N-representability conditions along a potential curve: starting from one C=C bond and one lone pair of cis-dichloroethylene

We compare three geometries.
A. cis-dichloroethylene (C₂H₂Cl₂, SMILES Cl/C=C\Cl, with its heavy atoms numbered from the left). Bond lengths in Å: C2–C3 1.32.
B. cis-dichloroethylene, with its C2–C3 bond stretched from 1.32 to 1.80 Å.
C. cis-dichloroethylene, with its C2–C3 bond stretched from 1.32 to 2.55 Å.

We keep 6 electrons in 5 atom-centred combinations of RHF/6-31G orbitals, and freeze the other 42. They are 1 = p(Cl1), 2 = sp(C2→C3), 3 = sp(C3→C2), 4 = p(C2), 5 = p(C3).

H = Σ h_pq E_pq + ½ Σ (pq|rs)(E_pq E_rs − δ_qr E_ps), where E_pq = a_p†a_q + b_p†b_q, and a and b annihilate up and down electrons. Our bounds are for this finite model, defined by these rounded integrals, with h_pq = h_qp, (pq|rs) = (qp|rs) = (rs|pq) and all others zero. All energies are in millihartree. H leaves out the nuclear repulsion and the frozen electrons' energy, which change with the geometry, so only the gaps can be compared between geometries. Each integral is given at A/B/C.
h11 = −1917/−1866/−1803, h22 = −2577/−2347/−2034, h33 = −2475/−2207/−1848, h44 = −2318/−2093/−1885, h55 = −2131/−1868/−1610, h14 = −76/−81/−84, h15 = −1/−4/−3, h23 = −674/−290/−90, h45 = −136/−54/−15
(11|11) = 536/538/539, (11|22) = 261/259/257, (11|33) = 208/186/159, (11|44) = 271/266/263, (11|55) = 184/163/136, (22|22) = 842/740/620, (22|33) = 555/426/294, (22|44) = 626/565/509, (22|55) = 408/325/238, (33|33) = 842/740/620, (33|44) = 408/326/240, (33|55) = 628/566/511, (44|44) = 617/576/556, (44|55) = 332/270/204, (55|55) = 620/579/560
(12|12) = 1/1/1, (13|13) = 0/0/1, (14|14) = 2/2/2, (23|23) = 15/10/7, (24|24) = 78/61/47, (25|25) = 3/2/1, (34|34) = 3/2/1, (35|35) = 79/62/47, (45|45) = 5/4/2
(11|15) = 2/1/0, (11|23) = −1/−3/−7, (11|45) = −2/−1/0, (22|14) = −9/−4/−2, (22|15) = 2/2/1, (22|23) = 24/5/−2, (22|45) = −2/−6/−5, (33|14) = −4/−2/−1, (33|15) = 4/4/4, (33|23) = 24/5/−2, (33|45) = −3/−7/−7, (44|14) = −4/−1/1, (44|15) = 1/1/1, (44|23) = 4/−4/−6, (44|45) = −7/−9/−7, (55|14) = −3/−2/−2, (55|15) = 3/4/4, (55|23) = 4/−4/−6, (55|45) = −9/−11/−10
(12|13) = 0/0/−1, (12|24) = −4/−3/−2, (12|35) = −1/−1/0, (13|35) = 0/1/0, (23|45) = 6/4/2, (24|25) = 7/4/1, (24|34) = 6/3/1, (24|35) = 24/14/6, (25|34) = 3/2/1, (25|35) = 6/4/1, (34|35) = 7/3/1

We want one set of conditions that bounds the energy E of the lowest singlet well at all three geometries. Which are needed where? The variational 2-RDM (two-electron reduced density matrix) lower bound, or bootstrap, is a semidefinite program. Its unknowns are the one- and two-body moments (expectation values), and it minimizes ⟨H⟩ under conditions that the true state meets. The moments that it finds, the minimizer, need not be those of any state. They can be taken real, and averaged over spin rotations and the changes of orbitals' signs that leave H unchanged. We start with the sum rules ⟨N⟩ = 6, ⟨E_pq N⟩ = 6⟨E_pq⟩ and ⟨S²⟩ = 0, and with ⟨O†O⟩ ≥ 0 for every O that removes two electrons (the P condition), adds two (Q) or moves one (G). At each step we try further conditions, going on to larger ones, up to a limit, if none gains much. We shortlist them by their results, and from that list keep the cheapest that lowers the largest gap at least three quarters as much as the best.

For orbital 1, say, α1 = a1†a1, β1 = b1†b1, α1′ = 1 − α1, n1 = E11, m1 = 2 − n1, q1 = n1 − 1, S1 is its spin, and z1 and s1 project on zero and single occupation. Numbers are computed in floating point unless they are called proved. Proved bounds are rounded outwards. Unproved energies and gains can be off by 1 in their last digit, as we round them so that they add up. Working uses the printed numbers, an expectation value given without working uses the unrounded moments, and a 0 may be a small number rounded.

The upper bounds come from trial states. Their main configurations are given as the number of electrons in each orbital, with their weights rounded down.
At A, the lowest singlet eigenvector is at −9471.050, with 21111 35.9%, 20211 14.3%, 22011 14.2%, 21102 8.2%, 21120 7.9%, 22002 5.0%.
At B, the lowest singlet eigenvector is at −8119.030, with 21111 46.8%, 20211 13.8%, 22011 13.4%, 21102 5.4%, 21120 5.1%, 22002 3.8%.
At C, the lowest singlet eigenvector is at −7046.438, with 21111 70.6%, 20211 8.7%, 22011 7.9%, 11121 4.6%, 21102 1.7%, 21120 1.5%.

Step 1. P, Q and G leave gaps of 1.057, 3.780 and 4.216.

We look at A. We show a few of the moments, rounded, in units of 10⁻⁵. We mostly pick ones that differ a lot from the trial state's, or that a test below depends on.
moment | meaning | trial state | minimizer
s2 | sp(C2→C3) singly occupied | 54881 | 55365
s3 | sp(C3→C2) singly occupied | 54881 | 55365
s4 | p(C2) singly occupied | 66423 | 67002
s5 | p(C3) singly occupied | 67705 | 68351
S4·S5 | spin correlation of p(C2) and p(C3) | −48291 | −48773
E32² | a pair from sp(C2→C3) to sp(C3→C2) | 43878 | 43463
E52E43 | electrons from sp(C2→C3) to p(C3) and from sp(C3→C2) to p(C2) | 1703 | 1259
Against the trial state, the minimizer changes the terms of H that move no electrons by −3.30. Among the others, it saves most on moving two electrons from sp(C2→C3) and sp(C3→C2) to p(C2) and p(C3) (−0.21).

To find the numbered tests, we scan thousands of simple inequalities at the minimizer, and pick a few that it breaks, favouring short ones with a large estimated gain.

(1) X = q2 + q3, the electrons in sp(C2→C3) and sp(C3→C2) less 2, takes integer values, so X² ≥ X.
⟨X⟩ = ⟨q2 + q3⟩ = −31 + 48 = 17
⟨X²⟩ = ⟨2 − s2 − s3 + 2 q2q3⟩ = 200000 − 55365 − 55365 + 2(−44635) = 0
⟨½X(X − 1)⟩ = ½(0) − ½(17) = −8.5, which is impossible. The trial state gives 58. Mixing in 8.5/66.5 ≈ 13% of the trial state would repair it, so alone it can close at most that much of the gap.

We look at B. The unit is now 10⁻⁴.
moment | meaning | trial state | minimizer
s5 | p(C3) singly occupied | 7856 | 7978
S2·S3 | spin correlation of sp(C2→C3) and sp(C3→C2) | −4501 | −4606
S4·S5 | spin correlation of p(C2) and p(C3) | −5466 | −5579
E32² | a pair from sp(C2→C3) to sp(C3→C2) | 3618 | 3486
E32E54 | electrons from sp(C2→C3) to sp(C3→C2) and from p(C2) to p(C3) | 5934 | 5589
Against the trial state, the minimizer changes the terms of H that move no electrons by −7.86. Among the others, it saves most on moving two electrons from sp(C2→C3) and p(C2) to sp(C3→C2) and p(C3) (−0.18), then a pair from sp(C2→C3) to sp(C3→C2) (−0.13), then two electrons from sp(C3→C2) and p(C2) to sp(C2→C3) and p(C3) (−0.09).

Erdahl's T2 condition is ⟨O†O + OO†⟩ ≥ 0 for any sum O of products of a creator followed by two annihilators. The three-body terms cancel.
(2) This tests the amplitude for moving an electron from p(Cl1) to p(C3) with the T2 operators u = b4†a2a3, v = b4†a4a5 and w = b4†a1a4, writing (u,v) for ⟨u†v + vu†⟩.
(u,u) = ⟨α2α3β4′ + α2′α3′β4⟩ = ⟨¼ + ¼ q2q3 − ¼ q2q4 − ¼ q3q4 + ⅓ S2·S3 + ⅓ S2·S4 + ⅓ S3·S4⟩ = 2500 + ¼(−3771) − ¼(−670) − ¼(670) + ⅓(−4606) + ⅓(508) + ⅓(−572) ≈ 0.6
(v,v) = ⟨α4β4′α5 + α4′β4α5′⟩ = ⟨½ s4 + ⅔ S4·S5⟩ = ½(7684) + ⅔(−5579) ≈ 123
(w,w) = ⟨α1α4β4′ + α1′α4′β4⟩ = ⟨½ s4 + ⅔ S1·S4⟩ = ½(7684) + ⅔(−120) = 3762
(u,v) = ⟨a4†a5†a3a2⟩ = ⟨⅙ E42E53 − ⅙ E52E43⟩ = ⅙(186) − ⅙(315) = −21.5
(u,w) = ⟨a2†a3†a4a1⟩ = ⟨⅙ E21E34 − ⅙ E31E24⟩ = ⅙(19) − ⅙(7) = 2
(v,w) = ⟨−a5†a1α4 + a5†a1β4⟩ = ⟨⅙ E51 + ⅙ E51q4 + ⅓ E41E54⟩ = ⅙(−2009) + ⅙(−921) + ⅓(3085) = 540
For O = 16u + 7v − w, (O,O) = 256(0.6) + 49(123) + 3762 + 224(−21.5) − 32(2) − 14(540) ≈ −2497, which is impossible. The trial state gives 579. So alone it can close at most 2497/3076 ≈ 81% of the gap.

We look at C.
moment | meaning | trial state | minimizer
q2q3 | excess electrons in sp(C2→C3) times excess electrons in sp(C3→C2) | −2076 | −2167
S2·S3 | spin correlation of sp(C2→C3) and sp(C3→C2) | −5236 | −5590
S2·S5 | spin correlation of sp(C2→C3) and p(C3) | −2217 | −1690
S3·S4 | spin correlation of sp(C3→C2) and p(C2) | −2096 | −1589
E32 | an electron from sp(C2→C3) to sp(C3→C2) | 7558 | 7641
Against the trial state, the minimizer changes the terms of H that move no electrons by +1.35. Among the others, it saves most on moving an electron from sp(C2→C3) to sp(C3→C2) (−1.92), then an electron from p(C2) to p(C3) (−1.03), then a pair from sp(C3→C2) to p(C3) (−0.85).

(3) W = S2·S3 − S3·S5 vanishes unless sp(C3→C2) has an unpaired electron. If only orbital 2 has one too, W ≥ −¾, and if only 5 has, W ≥ −¼. If both have, W is 0 in the quartet and ±½√3 in the doublets. So, rounding down, W ≥ −⅞ s3.
⟨⅞ s3 + S2·S3 − S3·S5⟩ = ⅞(7818) + (−5590) − 1415 ≈ −164, which is impossible. The trial state gives 141. So alone it can close at most 164/305 ≈ 54% of the gap.

(4) X = m1 + q2 + q3 takes integer values, so X² ≥ X.
⟨X⟩ = ⟨m1 + q2 + q3⟩ = 688 + (−86) + 200 = 802
⟨X²⟩ = ⟨2 + m1 + 2 z1 − s2 − s3 + 2 m1q2 + 2 m1q3 + 2 q2q3⟩ = 20000 + 688 + 2(0) − 7844 − 7818 + 2(−34) + 2(44) + 2(−2167) = 712
⟨½X(X − 1)⟩ = ½(712) − ½(802) = −45, which is impossible. The trial state gives 22.3.

T1 is like T2, but for products of three annihilators. T2′ extends T2 by letting each of its two squares add its own single annihilators, on any of the same orbitals, to O. Braces limit O to some orbitals. Three sets in braces give the orbitals for each of O's three factors. We can ask that a few orbitals have a positive reduced density matrix, with only the electron numbers and spins that the other orbitals can complete. Its higher moments are new unknowns, shared with any other condition on those orbitals.
A condition's cost is its number of Lagrange multipliers: one for an equation or inequality, and r(r + 1)/2 for each spin block with r rows, which makes 1000 for P, Q and G. Its gain is the rise in the bound when we add it and solve again.
To search for good orbitals for a type of condition, we estimate the gains of many choices at one geometry, solve with up to three of the most promising, and list the best at that geometry. Other candidates may just take the orbitals of a numbered test. In all we solve with 17 conditions, and list 11.
condition | cost | gain at A | gain at B | gain at C | largest gap
(1) alone | 1 | 0.008 | 0.046 | 0.201 | 4.015
(2) alone | 1 | 0.048 | 0.228 | 0.066 | 4.150
(3) alone | 1 | 0.000 | 0.000 | 0.202 | 4.014
(1) for every choice of orbitals | 10 | 0.008 | 0.046 | 0.201 | 4.015
T1 on {2}{3,5}{3,5} | 11 | 0.034 | 0.148 | 0.663 | 3.632
(4) for every choice of orbitals | 30 | 0.000 | 0.013 | 0.150 | 4.066
T1 on {3}{3,5}{1,2,3,4} | 61 | 0.268 | 0.725 | 0.730 | 3.486
T2′ on {2,3} | 81 | 0.000 | 0.002 | 0.008 | 4.208
density matrix of {1,2,3} | 91 | 0.016 | 0.054 | 0.226 | 3.990
density matrices of {2,3,4} and {2,3,5} | 182 | 0.473 | 1.620 | 1.867 | 2.349
T1 on {2,3,4,5} | 220 | 0.545 | 2.143 | 2.002 | 2.214
We keep the density matrices of {2,3,4} and {2,3,5}, and the gaps become 0.584, 2.160 and 2.349.

Step 2. The largest gap is at C.
moment | meaning | trial state | minimizer
S2·S3 | spin correlation of sp(C2→C3) and sp(C3→C2) | −5236 | −5375
S2·S5 | spin correlation of sp(C2→C3) and p(C3) | −2217 | −1961
S3·S4 | spin correlation of sp(C3→C2) and p(C2) | −2096 | −1850
E32 | an electron from sp(C2→C3) to sp(C3→C2) | 7558 | 7606
E53E24 | electrons from sp(C3→C2) to p(C3) and from p(C2) to sp(C2→C3) | −1627 | −1920

(5) This tests the amplitude for moving two electrons from sp(C2→C3) and sp(C3→C2) to p(C2) and p(C3) with the T2 operators u = b5†a2a3, v = b1†a1a4 and w = b5†a4a5.
(u,u) = ⟨α2α3β5′ + α2′α3′β5⟩ = ⟨¼ + ¼ q2q3 − ¼ q2q5 − ¼ q3q5 + ⅓ S2·S3 + ⅓ S2·S5 + ⅓ S3·S5⟩ = 20
(v,v) = ⟨α1β1′α4 + α1′β1α4′⟩ = ⟨½ m1 − z1 + ⅔ S1·S4⟩ = 304
(w,w) = ⟨α4α5β5′ + α4′α5′β5⟩ = ⟨½ s5 + ⅔ S4·S5⟩ = 648
(u,v) = 0
(u,w) = ⟨a4†a5†a3a2⟩ = ⟨⅙ E42E53 − ⅙ E52E43⟩ = −142
(v,w) = ⟨a1†b5†b1a5⟩ = ⟨−⅔ S1·S5⟩ = 286
For O = 4u − v + w, (O,O) = 16(20) + 304 + 648 − 8(0) + 8(−142) − 2(286) = −436, which is impossible. The trial state gives 135.

(6) This tests the amplitude for moving two electrons from sp(C3→C2) and p(C2) to sp(C2→C3) and p(C3) with the T1 operators u = a2a5b5, v = a3a4b5 and w = b3a4a5.
(u,u) = ⟨α2α5β5 + α2′α5′β5′⟩ = ⟨½ − ½ s5 + ½ q2q5⟩ = 447
(v,v) = ⟨α3α4β5 + α3′α4′β5′⟩ = ⟨¼ + ¼ q3q4 + ¼ q3q5 + ¼ q4q5 + ⅓ S3·S4 − ⅓ S3·S5 − ⅓ S4·S5⟩ = 3295
(w,w) = ⟨β3α4α5 + β3′α4′α5′⟩ = ⟨¼ + ¼ q3q4 + ¼ q3q5 + ¼ q4q5 − ⅓ S3·S4 − ⅓ S3·S5 + ⅓ S4·S5⟩ = 498
(u,v) = ⟨a2†a5†a4a3⟩ = ⟨⅙ E23E54 − ⅙ E53E24⟩ = 1221
(u,w) = ⟨a2†b5†b3a4⟩ = ⟨⅙ E23E54 + ⅓ E53E24⟩ = 261
(v,w) = ⟨−a3†b5†b3a5⟩ = ⟨⅔ S3·S5⟩ = 945
For O = 11u − 5v + 4w, (O,O) = 121(447) + 25(3295) + 16(498) − 110(1221) + 88(261) − 40(945) = −4712, which is impossible. The trial state gives 5354.

Doublet or quartet limits O to that spin.
We solve with 13 conditions, and list 7.
condition | cost | gain at A | gain at B | gain at C | largest gap
(5) with any coefficients | 6 | 0.028 | 0.078 | 0.065 | 2.284
T1 on {5}{2,3}{4,5} | 24 | 0.000 | 0.004 | 0.191 | 2.158
quartet T2 on {1,2,3} | 45 | 0.000 | 0.000 | 0.000 | 2.349
T2′ on {1,2} | 81 | 0.000 | 0.000 | 0.000 | 2.349
(6) for every choice of orbitals | 120 | 0.000 | 0.000 | 0.106 | 2.243
T1 on {4,5}{2,3,4}{2,3,5} | 181 | 0.084 | 0.796 | 0.683 | 1.666
T1 on {2,3,4,5} | 220 | 0.111 | 0.835 | 0.724 | 1.625
We keep T1 on {4,5}{2,3,4}{2,3,5}, and the gaps become 0.500, 1.364 and 1.666.

Step 3. The largest gap is at C.
moment | meaning | trial state | minimizer
m1 | holes in p(Cl1) | 664 | 694
q2q4 | excess electrons in sp(C2→C3) times excess electrons in p(C2) | −304 | −361
S3·S4 | spin correlation of sp(C3→C2) and p(C2) | −2096 | −2066
E41 | an electron from p(Cl1) to p(C2) | 2485 | 2530
E54 | an electron from p(C2) to p(C3) | 4204 | 4331

We solve with 15 conditions, and list 7.
condition | cost | gain at A | gain at B | gain at C | largest gap
T1 on {1,4,5} | 37 | 0.000 | 0.002 | 0.001 | 1.665
quartet T2 on {1,2,3} | 45 | 0.000 | 0.000 | 0.000 | 1.666
T1 on {2}{3,5}{2,3,4,5} | 61 | 0.000 | 0.000 | 0.017 | 1.649
T1 on {2,3,4,5} | 220 | 0.027 | 0.039 | 0.041 | 1.625
quartet T2 on {2,3,4,5} | 300 | 0.040 | 0.087 | 0.104 | 1.562
T2′ on {4,5}†{2,3}{4,5} | 336 | 0.000 | 0.009 | 0.037 | 1.629
T1 on {1,3,4}{1,4,5}{1,2,4,5} | 551 | 0.198 | 0.309 | 0.529 | 1.137
We keep T1 on {1,3,4}{1,4,5}{1,2,4,5}, and the gaps become 0.302, 1.055 and 1.137.

Step 4. The largest gap is at C.
moment | meaning | trial state | minimizer
s5 | p(C3) singly occupied | 9319 | 9254
S2·S5 | spin correlation of sp(C2→C3) and p(C3) | −2217 | −2132
S3·S4 | spin correlation of sp(C3→C2) and p(C2) | −2096 | −2022
E41 | an electron from p(Cl1) to p(C2) | 2485 | 2515
E54 | an electron from p(C2) to p(C3) | 4204 | 4389

We solve with 20 conditions, and list 9.
condition | cost | gain at A | gain at B | gain at C | largest gap
T2′ on {1,2} | 81 | 0.000 | 0.000 | 0.000 | 1.137
T1 on {2,3,4,5} | 220 | 0.017 | 0.039 | 0.005 | 1.132
density matrices of {1,2,3}, {1,2,4} and {1,4,5} | 273 | 0.011 | 0.047 | 0.036 | 1.101
quartet T2 on {2,3,4,5} | 300 | 0.016 | 0.053 | 0.046 | 1.091
density matrices of {1,2,3}, {1,2,4}, {1,2,5} and {1,4,5} | 364 | 0.016 | 0.049 | 0.037 | 1.100
density matrix of {2,3,4,5} | 475 | 0.290 | 1.020 | 1.084 | 0.053
all of T1 | 875 | 0.051 | 0.252 | 0.185 | 0.952
T2 on {2,3,4,5}†{3,5}{2,3,4,5} | 1386 | 0.012 | 0.015 | 0.063 | 1.074
T2 on {1,2,3,4,5}†{2,4,5}{2,3,4,5} | 3315 | 0.109 | 0.320 | 0.243 | 0.894
We keep the density matrix of {2,3,4,5}, and the gaps become 0.012, 0.035 and 0.053.

The non-parallelity error, the largest gap less the smallest, has gone from 3.159 to 0.041. For comparison, P, Q and G would leave 0.265, 1.031 and 1.369 with all of T1 at a cost of 875, or 0.003, 0.230 and 0.575 with all of T2′ at a cost of 10455.

For the conditions that we kept, the Lagrange multipliers write H as a constant plus terms with nonnegative expectation values (a sum-of-squares certificate, too long to print). Rounding them and the trial states, checking in exact arithmetic and rounding the result outwards proves −9471.063 ≤ E(A) ≤ −9471.049, −8119.066 ≤ E(B) ≤ −8119.029 and −7046.491 ≤ E(C) ≤ −7046.437.
Evaluating the certificate in the trial state shows where the remaining gap at C is, rounded so as to add up: 0.015 in Q, 0.024 in G, 0.001 in the density matrices of {2,3,4} and {2,3,5}, 0.007 in T1 on {1,3,4}{1,4,5}{1,2,4,5} and 0.006 in the density matrix of {2,3,4,5}. The other conditions have under 0.001 each.